Stability against breakup of a negative biexciton with hole masses 1.5 and 1 and electron mass 1.5

Five point charges move in continuous three-dimensional space, with H = Σ pᵢ²/2mᵢ + Σᵢ<ⱼ qᵢqⱼ/rᵢⱼ and ħ = 1. Particles 1 to 5 have charges +1, −1, −1, −1, +1 and masses 1.5, 1.5, 1.5, 1.5, 1. E is the bottom of the spectrum, at zero total momentum. No exclusion principle is imposed, as if identical particles were bosons or all had different internal states. Labels such as 12 name groups of particles. Is there a bound state, and by how much?

All bounds are rounded outwards (lower ones down, upper ones up). Percentages come from the printed numbers and, except the first trial function's, are rounded down.

By the HVZ theorem the continuum starts at the lowest breakup into two fragments. A trial energy proves binding only against lower bounds on those. A fragment with no attraction counts as 0, and a pair with attraction −g/r and ν = 1/mᵢ + 1/mⱼ has −g²/(2ν). Triples are bounded below by a verified local energy (Barta) or by their pairs, and quadruples by a splitting into triples. Upper bounds come from Gaussians or from their own breakups. Rounded outwards:
12, 13, 14: g = 1, ν = 4/3, energy −0.375
25, 35, 45: g = 1, ν = 5/3, energy −0.3
123, 124, 134: [−0.39567, −0.39300], at least 4.8% below its pair 12
125, 135, 145: [−0.37618, −0.37500], not shown to be below its pair 12
235, 245, 345: [−0.31745, −0.31588], at least 5.2% below its pair 25
1234: [−0.56372, −0.39300]
1235, 1245, 1345: [−0.78179, −0.69696]
2345: [−0.45313, −0.31588]

The breakups, up to symmetry, are:
fragments | their charges | energy
1235 + 4 | 0, −1 | [−0.78179, −0.69696]
123 + 45 | −1, 0 | [−0.69567, −0.69300]
235 + 14 | −1, 0 | [−0.69245, −0.69088]
1234 + 5 | −2, +1 | [−0.56372, −0.39300]
125 + 34 | +1, −2 | [−0.37618, −0.37500]
2345 + 1 | −2, +1 | [−0.45313, −0.31588]
234 + 15 | −3, +2 | 0
The lowest is 1235 + 4.

A first trial function is exp(−Σ aᵢⱼrᵢⱼ²), with a₁₂ = a₁₃ = a₁₄ = 0.041, a₂₅ = a₃₅ = a₄₅ = 0.029 and the rest zero. Its kinetic energy is (3/2)Σaν ≈ (3/2)(3 × 0.041 × 4/3 + 3 × 0.029 × 5/3) ≈ 0.464. Each ⟨1/r⟩ is √(8/(πΩ)), where Ω is the pair's resistance in a network of conductances aᵢⱼ: Ω₁₂ = Ω₁₃ = Ω₁₄ = 17.65, Ω₁₅ = 19.62, Ω₂₃ = Ω₂₄ = Ω₃₄ = 28.57, Ω₂₅ = Ω₃₅ = Ω₄₅ = 21.02. The potential energy is −3 × 0.3798 + 0.3603 + 3 × 0.2985 − 3 × 0.3481 ≈ −0.928. The total, about −0.464, is 41% short of −0.78179.

Sums of such Gaussians, symmetrized and with every aᵢⱼ locally optimized as a random search adds terms, under a growing cap on their widths, give in ball arithmetic the upper bounds U. Margins are relative, and rounded down.
Gaussians | U | margin below −0.78179 | below −0.69696 (no proof) | seconds
1 | −0.614 | −21.5% | −12.0% | 0.04
4 | −0.705 | −9.83% | 1.15% | 0.2
12 | −0.738 | −5.61% | 5.88% | 0.9
35 | −0.74874 | −4.23% | 7.42% | 2.5
100 | −0.75066 | −3.99% | 7.70% | 7.7
300 | −0.75095 | −3.95% | 7.74% | 43

The best U is 0.054 below the fragments' own upper bound, but two upper bounds prove nothing. Binding stays unproved until 1235 + 4 can be shown to lie above −0.75095. A separate splitting of H into triples gives E ≥ −1.1632, so the binding energy is at most 0.467.

In the last trial state (⟨1/r⟩ is rounded so as to raise the energy, and ⟨r⟩ is uncertified):
pairs | qᵢqⱼ | ⟨1/r⟩ | ⟨r⟩ | ⟨r⟩ of the pair alone
12, 13, 14 | −1 | 0.46228 | 3.58 | 2.00
15 | +1 | 0.31278 | 4.15 | –
23, 24, 34 | +1 | 0.26345 | 4.87 | –
25, 35, 45 | −1 | 0.40604 | 3.85 | 2.50